Exactly solvable pieces for the SU(3) Heisenberg model on a bond-depleted simple cubic lattice, J = (1, 1/2, 1/2, 1)

SU(3) spins, each with three colours, sit on an infinite simple cubic lattice with 1/3 of its bonds removed. Its 3D cell has four sites (A1, A2, B1, B2), and A1(1,0,0) is A1 shifted by (1,0,0) cells. Each cell's eight bonds form four symmetry classes:
class 1, J₁ = 1: A1–A1(1,0,0), A2–A2(1,0,0) (making chains)
class 2, J₂ = 1/2: B1–B2, B1–B2(0,−1,0) (making chains)
class 3, J₃ = 1/2: A1–A2, A1–A2(0,1,0) (making chains)
class 4, J₄ = 1: A1–B2(0,0,1), A2–B1 (making dimers)
H = Σ J Pᵢⱼ counts each bond once, and Pᵢⱼ swaps two sites' colours. Bound the ground-state energy per site, e.

Decimal bounds are rounded outwards (lower ones down, upper ones up). Gaps and percentages come from the printed numbers.

Let pₖ be the mean of ⟨P⟩ over class k. The classes have 1/2, 1/2, 1/2 and 1/2 bonds per site, so e = (1/2)p₁ + (1/4)p₂ + (1/4)p₃ + (1/2)p₄. An operator inequality on a small piece, averaged over its symmetry copies, constrains p₁, p₂, p₃ and p₄ in any state. Minimizing e under such constraints gives a lower bound. A piece's sites are numbered as listed. The sum C of all swaps within a set equals Σ (column − row) over the boxes of its Young diagram, which has at most three rows, and subsets' diagrams combine by the Littlewood–Richardson rule. Diagrams are given by row lengths, in the order of the C terms.

Single bonds allow −1 ≤ p₁, p₂, p₃, p₄ ≤ 1, so e ≥ −3/2, with the optimum p = (−1, −1, −1, −1).

Stars.
(a) On the three-arm star {B1, A2, B2, B2(0,−1,0)}, P₁₂+P₁₃+P₁₄ = C(1…4) − C(2…4) has minimum −2, at [2,1,1] [2,1] (C = −2, 0), and next −1, at [3,1] [3] (C = 2, 3). Its bonds 1–3, 1–4 (class 2) and 1–2 (class 4) give 2p₂ + p₄ ≥ −2, which the last optimum's −3 violates.
(b) On the four-arm star {A1, A2, A1(1,0,0), A1(−1,0,0), B2(0,0,1)}, P₁₂+P₁₃+P₁₄+P₁₅ = C(1…5) − C(2…5) has minimum −2, at [2,2,1] [2,2] (C = −2, 0) and [3,1,1] [3,1] (C = 0, 2), and next −1, at [4,1] [4] (C = 5, 6). Its bonds 1–3, 1–4 (class 1), 1–2 (class 3) and 1–5 (class 4) give 2p₁ + p₃ + p₄ ≥ −2, which the last optimum's −4 violates.
By p₄ ≥ −1, (a) and (b), e = (1/8)p₄ + (1/8)(2p₂ + p₄) + (1/4)(2p₁ + p₃ + p₄) ≥ −1/8 − 1/4 − 1/2 = −7/8, now at p = (−1/2, −1/2, 0, −1).

Complete multipartite pieces.
(c) On the square {A1, A2(1,0,0), A2, A1(1,0,0)} (opposite corners first), P₁₃+P₁₄+P₂₃+P₂₄ = C(1…4) − C(3,4) − C(1,2) has minimum −2, at [2,1,1] [2] [1,1] (C = −2, 1, −1) and [2,2] [2] [2] (C = 0, 1, 1), up to swapping like groups of sites, and next 0, for example at [2,1,1] [1,1] [1,1] (C = −2, −1, −1). Its bonds 1–4, 2–3 (class 1) and 1–3, 2–4 (class 3) give 2p₁ + 2p₃ ≥ −2, which the last optimum's −1 satisfies.
They gain nothing, as p = (−1/2, −1/2, 0, −1) still satisfies the one inequality kept for these pieces.

Trial states give upper bounds.
A group of n sites, antisymmetrized in n colours, has P = −1 inside. Between groups of n and m sites with s colours in common, ⟨P⟩ = s/(nm).
Colour {A1, B2(0,0,1)} with 1,2, {A2, B1} with 1,3, {A1(1,0,0), B2(1,0,1)} with 1,3 and {A2(1,0,0), B1(1,0,0)} with 1,2, and repeat by (2,0,0), (0,1,0) and (0,0,1). Then p₁ = 1/4, p₂ = 1/4, p₃ = 1/4 and p₄ = −1, so e ≤ −1/4 = −0.25.
Colour {A1, B1(0,0,1), B2(0,0,1)} with 1,2,3, {A2, A2(1,0,0), B1(1,0,0)} with 1,2,3, {A1(0,1,0), A1(−1,1,0), B2(−1,1,1)} with 1,2,3 and {A2(0,1,0), B1(0,1,0), B2(0,1,0)} with 1,2,3, and repeat by (2,−1,0), (1,1,0) and (0,0,1). Then p₁ = (2 × (−1) + 4 × 1/3)/6 = −1/9, p₂ = (2 × (−1) + 4 × 1/3)/6 = −1/9, p₃ = 1/3 and p₄ = (4 × (−1) + 2 × 1/3)/6 = −5/9, so e ≤ −5/18 < −0.2777.
Random colours have e = 1/2, and the second state gains 7/9 on that.

Each row keeps the pieces above it, except in the last column. Gaps run from the exact fractions above to the −5/18 of the second state, relative to that gain.
pieces added | inequalities kept for these pieces (the strongest for each left side) | e ≥ | gap | e ≥ from these and single bonds
single bonds | 8 | −1.5000 | 157% | −1.5000
stars | 16 | −0.8750 | 77% | −0.8750
complete multipartite pieces | 1 | −0.8750 | 77% | −1.2500
The last column also rests on:
  for complete multipartite pieces, e = (1/4)p₁ + (1/4)p₂ + (1/2)p₄ + (1/8)(2p₁ + 2p₃) ≥ −1/4 − 1/4 − 1/2 − 1/4 = −5/4
Of the inequalities kept in all rows together, 14 aren't printed above, as no bound in the table needs them.

So −0.8750 ≤ e ≤ −0.2777. The second state leaves slack 4/9 in p₄ ≥ −1, 11/9 in (a) and 14/9 in (b). Multiplied by 1/8, 1/8 and 1/4, that is 9%, 26% and 65% of the gap of 43/72. With e ≤ −5/18, the inequalities above force p₄ ≤ 0.945.

With unweighted pieces alone, the bound depends on the number of colours as follows:
colours | inequalities that decide | e ≥
2 | 2p₃ + p₄ ≥ −1 (three-arm star); 2p₁ + p₄ ≥ −1 (three-arm star); 2p₂ + p₄ ≥ −1 (three-arm star) | −1/2
3 | p₄ ≥ −1 (bond); 2p₂ + p₄ ≥ −2 (three-arm star); 2p₁ + p₃ + p₄ ≥ −2 (four-arm star) | −7/8
4 | p₂ ≥ −1 (bond); p₄ ≥ −1 (bond); 2p₁ + p₃ + p₄ ≥ −3 (four-arm star) | −5/4
5 | p₁ ≥ −1 (bond); p₂ ≥ −1 (bond); p₄ ≥ −1 (bond); 2p₁ + 2p₃ + p₄ ≥ −4 (five-arm star) | −11/8
6 or 8 | p₁ ≥ −1 (bond); p₂ ≥ −1 (bond); p₃ ≥ −1 (bond); p₄ ≥ −1 (bond) | −3/2